What an optimal T2′ certificate looks like

Example 1: NaS⁺ at 2.99 Å (triplet), in 6-31G

NaS⁺, with its nuclei 2.99 Å apart along z. We keep 6 electrons in 16 localized ROHF/6-31G orbitals of the triplet, and freeze 20 core electrons. Filled in Hartree–Fock: 1 = s(S), 2 = pz(S). Half filled: 3 = px(S), 4 = py(S). Empty: 5 = s(Na), 6 = px(Na), 7 = py(Na), 8 = pz(Na). Outer (empty, and beyond the valence shells): 9–12 = s, px, py, pz on Na; 13–16 = s, px, py, pz on S.

H is the Hamiltonian in these orbitals, defined by its integrals rounded to doubles, and E₀ is its lowest triplet energy, in this finite basis and not the continuum. Energies are in millihartree, measured from the Hartree–Fock energy, rounded to −559.14401 hartree. Hartree–Fock means the solution that our iterations reach, which need not be the lowest. Bounds are proved, rounding errors included, and other numbers are only computed. The bounds are rounded outwards, and the windows between them come from the printed numbers. A solve can stop short of its optimum, usually by under 0.1 millihartree, so two solves of the same program can differ slightly.

A lower bound L comes from a semidefinite program that writes H − L as a sum of squares, plus terms that vanish at this electron number and spin. The P, Q and G conditions supply the squares O†O in which O is a sum of terms a_p a_q (P), of terms a†_p a†_q (Q), or of terms a†_p a_q and a constant (G). The T2′ condition supplies (C + u)†(C + u) + (C + v)(C + v)†, whose three-body parts cancel. Here C is a sum of cubic terms a†_p a_q a_r, and u and v are sums of single annihilators. We take the state with S_z = S, and use the terms of T2′ that change S_z by ½. The dual program minimizes the energy over one- and two-electron density matrices that give the vanishing terms a zero mean and no allowed square a negative one. No real state need have these relaxed density matrices. A square's mean is a quadratic form in its coefficients, so each condition says that this form's matrix has no negative eigenvalue. To write it, we normal-order the terms with respect to Hartree–Fock, and count distinct products of spin-orbital operators as orthonormal.

An upper bound comes from a trial state, for which we try two or more choices of orbitals and starting point, suggested by a rough solve with T2′, and keep the most promising. Apart from the bound, we compute the state's second-order perturbation correction, from a random sample of its terms if there are too many to sum. After the rough solve, each solve starts near the trial state's density matrices or from an earlier solution, so a relaxed value that hardly affects the lower bound can stay too close to the trial state's.

A selected-CI trial state of about 16,000 determinants in natural orbitals gives E₀ ≤ −25.76, and second-order perturbation theory would lower its energy by less than 0.01. P, Q and G give E₀ ≥ −29.48, so the window between the bounds is 3.72 wide. Adding T2′ gives E₀ ≥ −25.81, a window of 0.05.

Where the energy is. The pair energy of two occupied orbitals is the mean of the terms of H that move an electron from each into the empty orbitals.
pair (a selection) | in the trial state | relaxed, with P, Q and G | relaxed, with T2′ too
1,1: s(S), s(S) | −2.2 | −2.4 | −2.2
1,2: s(S), pz(S) | −4.4 | −5.2 | −4.4
1,3: s(S), px(S) | −2.0 | −2.4 | −2.0
2,2: pz(S), pz(S) | −4.5 | −4.7 | −4.5
2,4: pz(S), py(S) | −2.8 | −3.0 | −2.9
3,4: px(S), py(S) | −0.9 | −1.3 | −0.9

Where the slack is. The certificate isn't unique, since a conserved quantity such as N̂ times an annihilator can be moved between C and u and v. We move all of those out of C, which makes its coefficients traceless. A block's weight is the sum of its squared coefficients, its rank counts its orthogonal squares that weigh over 1 millihartree, and its slack is the mean of its squares in the trial state. The slacks add up to the window, apart from rounding. With T2′, the ranks can depend on how many squares our solver starts with, and need not be what the optimum requires. With P, Q and G alone:
block | rank | weight | slack
same-spin P | 146 | 17000 | 0.59
opposite-spin P | 159 | 23000 | 0.53
same-spin Q | 1 | 89 | 0.01
opposite-spin Q | 2 | 560 | 0.26
spin-conserving G | 97 | 11000 | 1.74
spin-flip G | 85 | 5800 | 0.58
With T2′:
block | rank | weight | slack
same-spin P | 109 | 3900 | 0.00
opposite-spin P | 104 | 4700 | 0.00
same-spin Q | 0 | under 1 | 0.00
opposite-spin Q | 1 | 86 | 0.00
spin-conserving G | 64 | 1000 | 0.01
spin-flip G | 71 | 1700 | 0.00
T2′ | 45 | 10000 | 0.04

Dressed annihilators. The Hartree–Fock state is annihilated by a_s if s is empty and by a†_s if s is filled. So call a_s the leading term of s, in u if s is empty and in v if it is filled. Let Z be the Gram matrix of the T2′ squares' coefficients, and let W be its block on the leading terms. Column s of Z W⁻¹ defines a square τ_s with the coefficient 1 on the leading term of s and 0 on the other leading terms. Here W is nearly singular, so in forming the τ_s we don't count the leading terms of 3↓ and 4↓. With no repulsion, W could be f − μ on the empty orbitals and μ − f on the filled ones, for the Fock matrix f and a Fermi level μ. The table compares them, for the valence orbitals and one outer orbital of each type. It then gives, in thousandths, the trial state's mean of the leading term's square alone (n_s or 1 − n_s, for one spin), its mean of τ_s, and the mean of τ_s at the relaxed density matrices of P, Q and G, where a negative value is a violation. We start the solver with each W_ss near |f_ss − μ|. We stop it once the bound has settled, so a W_ss that hardly affects the bound can still be well off its optimal value.
orbital (a selection) | f_ss | W_ss | leading term alone | τ_s | τ_s, relaxed
1↑ s(S) | −1169 | 722 | 4.1 | 0.01 | −1.8
1↓ s(S) | −957 | 393 | 6.6 | 0.01 | −1.8
2↑ pz(S) | −610 | 164 | 6.9 | 0.01 | −0.6
2↓ pz(S) | −557 | 12 | 11.1 | 0.08 | −0.7
3↑ px(S) | −659 | 174 | 4.7 | 0.01 | −0.7
3↓ px(S) | −144 | 7 | 1.6 | – | –
4↑ py(S) | −659 | 175 | 4.7 | 0.01 | −0.7
4↓ py(S) | −144 | 8 | 1.6 | – | –
5↑ s(Na) | −160 | 59 | 1.5 | 0.01 | −0.2
5↓ s(Na) | −158 | 97 | 2.2 | 0.00 | 0.0
6↑ px(Na) | −100 | 126 | 0.4 | 0.00 | −0.1
6↓ px(Na) | −96 | 144 | 0.1 | 0.00 | 0.0
7↑ py(Na) | −100 | 122 | 0.4 | 0.00 | −0.1
7↓ py(Na) | −96 | 145 | 0.1 | 0.00 | 0.0
8↑ pz(Na) | −69 | 125 | 2.1 | 0.01 | −0.1
8↓ pz(Na) | −60 | 188 | 2.6 | 0.00 | 0.0
9↑ outer s(Na) | −1 | 179 | 0.3 | 0.00 | −0.1
10↑ outer px(Na) | 32 | 236 | 0.0 | 0.00 | 0.0
13↑ outer s(S) | 340 | 469 | 2.2 | 0.00 | 0.2
14↑ outer px(S) | 334 | 467 | 4.0 | 0.00 | −1.1

Off the diagonal, for spin up:
orbitals (a selection) | f_st | W_st
8,13 (empty) | 47 | 23
12,16 (empty) | −38 | −44
13,16 (empty) | −33 | −31
9,16 (empty) | −32 | −31

Double excitations. If the state has the amplitude t on the excitation i↑ j↓ → a↑ b↓, then to first order τ_a needs the term −t a†_b↓ a_j↓ a_i↑ and τ_i the term t a†_j↓ a_b↓ a_a↑, in order to vanish on it. First-order perturbation theory with the diagonal of f gives t = −(ai|bj)/Δ, where Δ = f_aa + f_bb − f_ii − f_jj. The trial state's counterpart is ⟨a†_a↑ a†_b↓ a_j↓ a_i↑⟩.
i,j → a,b (a selection) | (ai|bj) | Δ | first-order t | trial state | coefficient in τ_a | in τ_i
1,1 → 13,13: s(S), s(S) → outer s(S), outer s(S) | 39 | 2843 | −0.014 | −0.016 | 0.016 | −0.013
1,1 → 14,14: s(S), s(S) → outer px(S), outer px(S) | 26 | 2862 | −0.009 | −0.012 | 0.012 | −0.009
1,1 → 15,4: s(S), s(S) → outer py(S), py(S) | −38 | 2316 | 0.016 | 0.023 | −0.024 | 0.021
1,1 → 16,16: s(S), s(S) → outer pz(S), outer pz(S) | 28 | 2984 | −0.009 | −0.011 | 0.011 | −0.010
1,2 → 8,16: s(S), pz(S) → pz(Na), outer pz(S) | 20 | 2094 | −0.010 | −0.012 | 0.012 | −0.008
1,2 → 13,16: s(S), pz(S) → outer s(S), outer pz(S) | 42 | 2503 | −0.017 | −0.021 | 0.022 | −0.018
2,1 → 16,8: pz(S), s(S) → outer pz(S), pz(Na) | 20 | 1928 | −0.010 | −0.013 | 0.013 | −0.014
2,1 → 16,13: pz(S), s(S) → outer pz(S), outer s(S) | 42 | 2365 | −0.018 | −0.021 | 0.021 | −0.023
2,2 → 8,8: pz(S), pz(S) → pz(Na), pz(Na) | 12 | 1038 | −0.012 | −0.015 | 0.014 | −0.014
2,2 → 13,13: pz(S), pz(S) → outer s(S), outer s(S) | 17 | 1884 | −0.009 | −0.013 | 0.013 | −0.010
2,2 → 16,5: pz(S), pz(S) → outer pz(S), s(Na) | −13 | 1430 | 0.009 | 0.014 | −0.013 | 0.015
2,2 → 16,16: pz(S), pz(S) → outer pz(S), outer pz(S) | 59 | 2025 | −0.029 | −0.037 | 0.038 | −0.037
3,1 → 8,14: px(S), s(S) → pz(Na), outer px(S) | 8 | 1949 | −0.004 | −0.006 | 0.006 | −0.004
3,1 → 13,14: px(S), s(S) → outer s(S), outer px(S) | 16 | 2358 | −0.007 | −0.010 | 0.010 | −0.006
3,1 → 14,8: px(S), s(S) → outer px(S), pz(Na) | 21 | 1890 | −0.011 | −0.014 | 0.014 | −0.015
3,1 → 14,13: px(S), s(S) → outer px(S), outer s(S) | 43 | 2327 | −0.018 | −0.022 | 0.022 | −0.024
3,2 → 14,8: px(S), pz(S) → outer px(S), pz(Na) | −12 | 1490 | 0.008 | 0.010 | −0.010 | 0.011
4,1 → 5,4: py(S), s(S) → s(Na), py(S) | −3 | 1312 | 0.002 | 0.006 | −0.004 | 0.006
4,1 → 8,4: py(S), s(S) → pz(Na), py(S) | −6 | 1403 | 0.004 | 0.010 | −0.007 | 0.010
4,1 → 12,4: py(S), s(S) → outer pz(Na), py(S) | 8 | 1527 | −0.005 | −0.008 | 0.007 | −0.009
4,2 → 5,4: py(S), pz(S) → s(Na), py(S) | 3 | 912 | −0.003 | −0.015 | 0.013 | −0.014
4,2 → 8,4: py(S), pz(S) → pz(Na), py(S) | 3 | 1003 | −0.003 | −0.011 | 0.010 | −0.010
4,2 → 15,5: py(S), pz(S) → outer py(S), s(Na) | −12 | 1392 | 0.009 | 0.012 | −0.012 | 0.012
4,2 → 15,16: py(S), pz(S) → outer py(S), outer pz(S) | 44 | 1987 | −0.022 | −0.028 | 0.030 | −0.030

Other terms. These are the largest coefficients of a†_p↓ a_q↓ a_r↑ in some of the τ_s for spin up. Before each we give the integral (sr|pq), to which its product with a†_s contributes.

τ_13, led by outer s(S):
p,q,r | (sr|pq) | coefficient
4,1,15: py(S), s(S), outer py(S) | 57 | 0.07
3,1,14: px(S), s(S), outer px(S) | 57 | 0.07
4,13,4: py(S), outer s(S), py(S) | 19 | −0.07
3,13,3: px(S), outer s(S), px(S) | 19 | −0.07
14,3,13: outer px(S), px(S), outer s(S) | −44 | 0.03
16,13,2: outer pz(S), outer s(S), pz(S) | 3 | 0.03
16,2,13: outer pz(S), pz(S), outer s(S) | −42 | 0.03
15,4,13: outer py(S), py(S), outer s(S) | −44 | 0.03

τ_15, led by outer py(S):
p,q,r | (sr|pq) | coefficient
1,1,4: s(S), s(S), py(S) | −109 | −0.06
15,4,4: outer py(S), py(S), py(S) | 61 | 0.05
3,14,4: px(S), outer px(S), py(S) | 45 | 0.05
15,13,13: outer py(S), outer s(S), outer s(S) | 42 | 0.05
4,1,8: py(S), s(S), pz(Na) | 29 | 0.05
2,16,4: pz(S), outer pz(S), py(S) | 44 | 0.04
4,15,4: py(S), outer py(S), py(S) | 61 | 0.04
16,2,15: outer pz(S), pz(S), outer py(S) | −46 | 0.04

τ_16, led by outer pz(S):
p,q,r | (sr|pq) | coefficient
1,2,1: s(S), pz(S), s(S) | −39 | −0.06
1,1,2: s(S), s(S), pz(S) | −104 | −0.06
4,2,15: py(S), pz(S), outer py(S) | 16 | 0.04
3,2,14: px(S), pz(S), outer px(S) | 16 | 0.04
16,2,2: outer pz(S), pz(S), pz(S) | 59 | 0.04
3,14,2: px(S), outer px(S), pz(S) | 44 | 0.04
4,15,2: py(S), outer py(S), pz(S) | 44 | 0.04
2,2,2: pz(S), pz(S), pz(S) | −86 | −0.04

How the squares rebuild H. The term a†_s↑ a†_p↓ a_q↓ a_r↑ has the coefficient (sr|pq) in H. The T2′ squares supply it through products of a cubic term with a single operator from u or v, which can carry any of the four indices, and through products of two cubic terms. Up to rounding, the parts in each row add up to the integral.
integral (a selection) | value | single s | single r | single p | single q | two cubic terms | P | Q and G
(1,2|1,2) | 100 | 29 | 13 | 20 | 4 | −2 | 0 | 37
(1,2|13,16) | 55 | 33 | 5 | 3 | 7 | 6 | 2 | 1
(1,4|1,4) | 106 | 65 | 3 | 30 | 3 | 1 | 0 | 4
(1,4|13,15) | 57 | 41 | 1 | 2 | 5 | 5 | 2 | 2
(1,13|2,16) | 42 | 13 | 10 | 0 | 13 | 2 | 0 | 2
(1,13|4,15) | 43 | 13 | 12 | 0 | 13 | 1 | 2 | 2
(2,16|2,16) | 59 | 6 | 20 | 1 | 23 | 3 | 1 | 4
(2,16|4,15) | 44 | 6 | 16 | 0 | 15 | 3 | 0 | 4
(3,14|4,15) | 45 | 6 | 16 | 0 | 16 | 4 | 1 | 3
(4,15|4,15) | 61 | 8 | 24 | 0 | 21 | 3 | 3 | 2
(13,14|13,14) | 42 | 5 | 19 | 3 | 4 | 0 | 10 | 0

Example 2: AlC⁺ at 2.15 Å (triplet), in 6-31G

The definitions and methods carry over from above, with every symbol now referring to this example.

AlC⁺, with its nuclei 2.15 Å apart along z. We keep 6 electrons in 16 localized ROHF/6-31G orbitals of the triplet, and freeze 12 core electrons. Filled in Hartree–Fock: 1 = s(Al), 2 = s(C). Half filled: 3 = px(C), 4 = py(C). Empty: 5 = px(Al), 6 = py(Al), 7 = pz(Al), 8 = pz(C). Outer (empty, and beyond the valence shells): 9–12 = s, px, py, pz on Al; 13–16 = s, px, py, pz on C.

Energies are in millihartree, measured from the Hartree–Fock energy, rounded to −279.30533 hartree.

A selected-CI trial state of about 20,000 determinants in natural orbitals gives E₀ ≤ −103.0, and second-order perturbation theory would lower its energy by 0.01. P, Q and G give E₀ ≥ −127.4, so the window between the bounds is 24.4 wide. Adding T2′ gives E₀ ≥ −104.5, a window of 1.5.

Where the energy is.
pair (a selection) | in the trial state | relaxed, with P, Q and G | relaxed, with T2′ too
1,1: s(Al), s(Al) | −27.2 | −29.8 | −27.1
1,2: s(Al), s(C) | −8.2 | −8.3 | −8.1
1,3: s(Al), px(C) | −4.6 | −4.4 | −4.6
2,2: s(C), s(C) | −15.7 | −14.6 | −15.4
2,3: s(C), px(C) | −5.8 | −6.2 | −5.8
3,4: px(C), py(C) | −3.5 | −3.7 | −3.4

Where the slack is. With P, Q and G alone:
block | rank | weight | slack
same-spin P | 163 | 16000 | 2.15
opposite-spin P | 174 | 20000 | 4.19
same-spin Q | 1 | 29 | 0.06
opposite-spin Q | 4 | 410 | 1.72
spin-conserving G | 59 | 9400 | 12.55
spin-flip G | 54 | 3300 | 3.60
With T2′:
block | rank | weight | slack
same-spin P | 97 | 5200 | 0.02
opposite-spin P | 101 | 8200 | 0.05
same-spin Q | 0 | under 1 | 0.00
opposite-spin Q | 0 | under 1 | 0.00
spin-conserving G | 11 | 610 | 0.06
spin-flip G | 14 | 310 | 0.01
T2′ | 46 | 13000 | 1.27

Dressed annihilators. Here W is nearly singular, so in forming the τ_s we don't count the leading terms of 3↑, 4↑, 8↑ and 1↓.
orbital (a selection) | f_ss | W_ss | leading term alone | τ_s | τ_s, relaxed
1↑ s(Al) | −672 | 116 | 112.4 | 0.94 | −27.6
1↓ s(Al) | −659 | 89 | 92.8 | – | –
2↑ s(C) | −1057 | 376 | 33.2 | 0.31 | −13.5
2↓ s(C) | −834 | 168 | 68.1 | 1.23 | −15.5
3↑ px(C) | −661 | 3 | 39.4 | – | –
3↓ px(C) | −67 | 88 | 15.2 | 1.38 | −10.3
4↑ py(C) | −661 | 3 | 39.4 | – | –
4↓ py(C) | −67 | 88 | 15.2 | 1.37 | −10.3
5↑ px(Al) | −175 | 104 | 33.4 | 0.57 | −14.9
5↓ px(Al) | −149 | 63 | 11.1 | 1.13 | −0.4
6↑ py(Al) | −175 | 104 | 33.4 | 0.57 | −14.9
6↓ py(Al) | −149 | 63 | 11.1 | 1.10 | −0.5
7↑ pz(Al) | −92 | 167 | 41.4 | 0.42 | −14.3
7↓ pz(Al) | −72 | 174 | 46.2 | 1.39 | −9.8
8↑ pz(C) | −123 | 55 | 96.6 | – | –
8↓ pz(C) | −67 | 111 | 51.1 | 2.22 | −7.0
9↑ outer s(Al) | 16 | 250 | 0.9 | 0.04 | 0.0
10↑ outer px(Al) | 89 | 335 | 1.7 | 0.03 | −0.4
13↑ outer s(C) | 735 | 836 | 2.6 | 0.02 | −0.2
14↑ outer px(C) | 520 | 675 | 4.6 | 0.03 | −1.5

Off the diagonal, for spin up:
orbitals (a selection) | f_st | W_st
1,2 (occupied) | −113 | 79
7,8 (empty) | 140 | 89
8,16 (empty) | −137 | −56
7,13 (empty) | 95 | 66
13,16 (empty) | −75 | −62

Double excitations.
i,j → a,b (a selection) | (ai|bj) | Δ | first-order t | trial state | coefficient in τ_a | in τ_i
1,1 → 5,5: s(Al), s(Al) → px(Al), px(Al) | 62 | 1007 | −0.062 | −0.082 | 0.088 | −0.075
1,1 → 7,7: s(Al), s(Al) → pz(Al), pz(Al) | 59 | 1167 | −0.051 | −0.087 | 0.038 | −0.108
1,1 → 7,8: s(Al), s(Al) → pz(Al), pz(C) | −16 | 1172 | 0.014 | 0.054 | 0.009 | 0.077
1,1 → 8,7: s(Al), s(Al) → pz(C), pz(Al) | −16 | 1136 | 0.014 | 0.069 | – | 0.106
1,2 → 8,7: s(Al), s(C) → pz(C), pz(Al) | 27 | 1311 | −0.021 | −0.094 | – | −0.070
1,2 → 8,8: s(Al), s(C) → pz(C), pz(C) | −5 | 1316 | 0.004 | 0.059 | – | 0.067
2,1 → 7,8: s(C), s(Al) → pz(Al), pz(C) | 27 | 1557 | −0.017 | −0.044 | 0.012 | −0.036
2,1 → 8,8: s(C), s(Al) → pz(C), pz(C) | −5 | 1526 | 0.003 | 0.035 | – | 0.037
2,2 → 7,7: s(C), s(C) → pz(Al), pz(Al) | 29 | 1727 | −0.017 | −0.025 | 0.023 | −0.015
2,2 → 8,7: s(C), s(C) → pz(C), pz(Al) | −2 | 1696 | 0.001 | 0.027 | – | 0.033
2,2 → 8,8: s(C), s(C) → pz(C), pz(C) | 108 | 1701 | −0.063 | −0.107 | – | −0.154
2,2 → 14,3: s(C), s(C) → outer px(C), px(C) | −28 | 2344 | 0.012 | 0.016 | −0.017 | 0.018
3,1 → 7,3: px(C), s(Al) → pz(Al), px(C) | 3 | 1161 | −0.003 | −0.049 | 0.001 | –
3,1 → 8,3: px(C), s(Al) → pz(C), px(C) | −8 | 1130 | 0.007 | 0.056 | – | –
3,2 → 7,3: px(C), s(C) → pz(Al), px(C) | −22 | 1336 | 0.016 | 0.047 | −0.036 | –
3,2 → 8,3: px(C), s(C) → pz(C), px(C) | 2 | 1305 | −0.002 | −0.028 | – | –
3,2 → 14,7: px(C), s(C) → outer px(C), pz(Al) | 39 | 1943 | −0.020 | −0.023 | 0.022 | –
3,2 → 14,13: px(C), s(C) → outer px(C), outer s(C) | 69 | 2806 | −0.025 | −0.023 | 0.031 | –
4,1 → 6,8: py(C), s(Al) → py(Al), pz(C) | 24 | 1078 | −0.022 | −0.065 | 0.064 | –
4,1 → 8,6: py(C), s(Al) → pz(C), py(Al) | 3 | 1048 | −0.003 | −0.026 | – | –
4,2 → 6,7: py(C), s(C) → py(Al), pz(Al) | 23 | 1248 | −0.018 | −0.025 | 0.040 | –
4,2 → 6,13: py(C), s(C) → py(Al), outer s(C) | 25 | 2111 | −0.012 | −0.012 | 0.017 | –

Other terms.

τ_7, led by pz(Al):
p,q,r | (sr|pq) | coefficient
12,12,12: outer pz(Al), outer pz(Al), outer pz(Al) | −37 | −0.15
7,12,7: pz(Al), outer pz(Al), pz(Al) | −64 | −0.14
6,12,6: py(Al), outer pz(Al), py(Al) | −3 | −0.13
9,12,9: outer s(Al), outer pz(Al), outer s(Al) | 5 | −0.13
4,12,4: py(C), outer pz(Al), py(C) | −1 | −0.13
5,12,5: px(Al), outer pz(Al), px(Al) | −3 | −0.13
3,12,3: px(C), outer pz(Al), px(C) | −1 | −0.13
7,1,7: pz(Al), s(Al), pz(Al) | −2 | −0.13

τ_11, led by outer py(Al):
p,q,r | (sr|pq) | coefficient
11,6,6: outer py(Al), py(Al), py(Al) | 42 | 0.05
7,1,11: pz(Al), s(Al), outer py(Al) | 6 | −0.04
13,7,11: outer s(C), pz(Al), outer py(Al) | −7 | −0.03
6,1,1: py(Al), s(Al), s(Al) | −31 | −0.03
16,8,11: outer pz(C), pz(C), outer py(Al) | −7 | 0.03
9,1,6: outer s(Al), s(Al), py(Al) | 26 | 0.03
15,4,11: outer py(C), py(C), outer py(Al) | −3 | 0.03
12,7,11: outer pz(Al), pz(Al), outer py(Al) | −36 | 0.03

τ_12, led by outer pz(Al):
p,q,r | (sr|pq) | coefficient
13,7,12: outer s(C), pz(Al), outer pz(Al) | −8 | −0.06
7,2,12: pz(Al), s(C), outer pz(Al) | 11 | 0.06
15,4,12: outer py(C), py(C), outer pz(Al) | −7 | 0.05
14,3,12: outer px(C), px(C), outer pz(Al) | −7 | 0.05
10,5,7: outer px(Al), px(Al), pz(Al) | 31 | 0.05
11,6,7: outer py(Al), py(Al), pz(Al) | 31 | 0.05
16,8,12: outer pz(C), pz(C), outer pz(Al) | −12 | 0.05
12,7,7: outer pz(Al), pz(Al), pz(Al) | 42 | 0.04

τ_13, led by outer s(C):
p,q,r | (sr|pq) | coefficient
4,2,15: py(C), s(C), outer py(C) | 74 | 0.04
3,2,14: px(C), s(C), outer px(C) | 74 | 0.04
8,8,2: pz(C), pz(C), s(C) | −106 | −0.03
16,8,2: outer pz(C), pz(C), s(C) | 65 | 0.03
15,4,2: outer py(C), py(C), s(C) | 69 | 0.03
14,3,2: outer px(C), px(C), s(C) | 69 | 0.03
12,8,16: outer pz(Al), pz(C), outer pz(C) | −9 | −0.03
13,13,13: outer s(C), outer s(C), outer s(C) | 361 | −0.03

How the squares rebuild H.
integral (a selection) | value | single s | single r | single p | single q | two cubic terms | P | Q and G
(1,6|1,6) | 62 | 9 | 9 | 8 | 5 | 16 | 15 | 0
(2,4|2,4) | 112 | 60 | 1 | 23 | 14 | 10 | 1 | 1
(2,4|13,15) | 74 | 28 | 1 | 5 | −1 | 27 | 11 | 3
(2,8|2,8) | 108 | 53 | 5 | 19 | 12 | 16 | 2 | 1
(2,13|4,15) | 69 | 8 | 28 | 0 | 19 | 7 | 2 | 5
(3,14|4,15) | 76 | 0 | 31 | 0 | 31 | 8 | 1 | 5
(4,15|4,15) | 100 | 0 | 34 | 0 | 40 | 8 | 12 | 5
(4,15|8,16) | 74 | 0 | 30 | 0 | 31 | 6 | 2 | 5
(8,16|8,16) | 98 | 0 | 38 | 0 | 35 | 5 | 15 | 5